Lowest level of a polyomino of 19 squares with attractive walls

· · A · · ·
B C D E · ·
F G H I J ·
K L M N O P
· · Q R S ·

In the union of these 19 unit squares, a particle has the energy ∫|∇ψ|² + ∮αψ², so that ∂ψ/∂n + αψ = 0 on the boundary. Here α = −2 on every wall. Bound the lowest eigenvalue λ, in the continuum. Where is the coarse lower bound's slack?

Bounds are rounded outwards (lower ones down, upper ones up). Gaps come from the printed bounds.

A constant ψ gives λ ≤ (−2×22)/19 = −44/19. Along a straight run of squares, the energy per unit probability is at least the lowest level of an interval with the same length and end coefficients.

direction | runs | length | α at the ends | level ≥
along x | A | 1 | −2, −2 | −5.757
along x | BCDE | 4 | −2, −2 | −4.006
along x | FGHIJ | 5 | −2, −2 | −4.001
along x | KLMNOP | 6 | −2, −2 | −4.001
along x | QRS | 3 | −2, −2 | −4.039
along y | ADHMQ | 5 | −2, −2 | −4.001
along y | BFK, CGL, JOS | 3 | −2, −2 | −4.039
along y | EINR | 4 | −2, −2 | −4.006
along y | P | 1 | −2, −2 | −5.757

No square's two runs are cheaper than A's, so slicing gives λ ≥ −9.758.

From above, try a piecewise bilinear ψ with these corner values:

 ·  ·  2  2  ·  ·  ·
 0  0  0  0  0  ·  ·
 0  0  0  0  0  1  ·
 0  0  0  0  0  1 13
 0  0  0  0  0  1 13
 ·  ·  0  0  0  1  ·

Summed over A to S, ∫|∇ψ|² = (24 + 0 + 0 + 0 + 0 + 0 + 0 + 0 + 0 + 6 + 0 + 0 + 0 + 0 + 6 + 864 + 0 + 0 + 6)/6 = 151 and ∫ψ² = (48 + 0 + 0 + 0 + 0 + 0 + 0 + 0 + 0 + 12 + 0 + 0 + 0 + 0 + 12 + 2196 + 0 + 0 + 12)/36 = 190/3. The integral of ψ² is 901/3 where α = −2. So λ ≤ −71/10 ≤ −7.100.

Hersch's method gives each shared edge its own number p, and adds p∫ψ² over that edge to the energy on one side and −p∫ψ² on the other, which changes nothing in total. Each square then separates into intervals with these Robin coefficients at their ends (α at walls), and λ is at least the lowest square's level. The table gives each interval's two coefficients and its ground state, with rounded constants and coordinates measured within the square, and adds up the exact levels, each rounded down.

square | x ends: ground state | y ends: ground state | level ≥
A | (−2, −2): cosh(2.40x − 1.2) | (3.5, −2): sinh(1.98y + 0.64) | −5.757 − 3.917 = −9.674
B | (−2, −1.9): cosh(2.36(1−x) − 1.1) | (1.7, −2): cosh(2.01y + 1.2) | −5.570 − 4.024 = −9.594
C | (1.9, −2.3): cosh(2.30x + 1.2) | (3.3, −2): sinh(1.98y + 0.69) | −5.311 − 3.925 = −9.236
D | (2.3, 1.6): cos(1.69x − 0.94) | (2.5, −3.5): cosh(3.50y + 0.90) | 2.867 − 12.258 = −9.391
E | (−1.6, −2): cosh(2.27x − 0.88) | (−0.7, −2): cosh(2.12y − 0.34) | −5.136 − 4.488 = −9.624
F | (−2, −2.3): cosh(2.55x − 1.1) | (1.7, −1.7): exp(1.7y) | −6.488 − 2.890 = −9.378
G | (2.3, 0.3): sin(1.29x + 0.51) | (1.8, −3.3): cosh(3.30y + 0.61) | 1.660 − 10.908 = −9.248
H | (−0.3, −1.6): cosh(1.74x − 0.17) | (−0.1, −2.5): cosh(2.53y − 0.039) | −3.044 − 6.423 = −9.467
I | (1.6, −3.2): cosh(3.20x + 0.55) | (0.5, 0.7): cos(1.04y − 0.45) | −10.263 + 1.082 = −9.181
J | (3.2, −2): sinh(1.98x + 0.72) | (−1.9, −2): cosh(2.36y − 1.1) | −3.930 − 5.570 = −9.500
K | (−2, −0.1): cosh(2.07(1−x) − 0.048) | (−2, −1.7): cosh(2.29(1−y) − 0.95) | −4.290 − 5.262 = −9.552
L | (0.1, −2): cosh(2.06x + 0.049) | (−2, −1.8): cosh(2.32(1−y) − 1.0) | −4.244 − 5.406 = −9.650
M | (2, −2.6): cosh(2.60x + 1.0) | (−1.5, 0.1): cosh(1.61(1−y) + 0.062) | −6.780 − 2.592 = −9.372
N | (2.6, −3): cosh(3.00x + 1.3) | (0, −0.5): cosh(0.772y) | −9.007 − 0.596 = −9.603
O | (3, −3.5): cosh(3.50x + 1.3) | (1.9, 1.9): cos(1.69y − 0.84) | −12.254 + 2.851 = −9.403
P | (3.5, −2): sinh(1.98x + 0.64) | (−2, −2): cosh(2.40y − 1.2) | −3.917 − 5.757 = −9.674
Q | (−2, −1.9): cosh(2.36(1−x) − 1.1) | (−2, 1.5): cosh(2.01(1−y) + 0.96) | −5.570 − 4.042 = −9.612
R | (1.9, −2.3): cosh(2.30x + 1.2) | (−2, 0): cosh(2.07(1−y)) | −5.311 − 4.266 = −9.577
S | (2.3, −2): sinh(1.99x + 1.3) | (−2, −1.9): cosh(2.36(1−y) − 1.1) | −3.980 − 5.570 = −9.550

Hence λ ≥ −9.674, set by A and P. Subdividing tightens this. Each row below uses the optimal p on its grid for the lower bound, and Rayleigh–Ritz with piecewise biquadratic functions for the upper one. Graded parts grow as 1:3:5:… from both ends.

parts per side | numbers p | functions | lower | upper | gap/(−upper) | time
1 | 27 | 99 | −9.671 | −9.565 | 1.1% | 8 ms
2 equal | 130 | 349 | −9.671 | −9.639 | 0.33% | 20 ms
4 graded | 564 | 1305 | −9.6588 | −9.6521 | 0.069% | 40 ms
8 graded | 2344 | 5041 | −9.6559 | −9.6544 | 0.016% | 0.2 s
16 graded | 9552 | 19809 | −9.65503 | −9.65467 | 0.0037% | 1.1 s

With undivided squares, the best p makes all 19 levels equal, and their Lagrange multipliers act as probabilities. On the best trial state the 19 inequalities have a total slack of −9.65467 − (−9.671) ≈ 0.016. The shares, uncertified, are:

square | multiplier | trial probability | slack
P | 98.4% | 98.6% | 38.8%
O | 0.6% | 0.5% | 42.7%
A | 0.7% | 0.4% | 0.2%
S | 0.2% | 0.3% | 9.1%
J | 0.1% | 0.2% | 8.8%
the other 14 together | <0.1% | <0.1% | 0.4%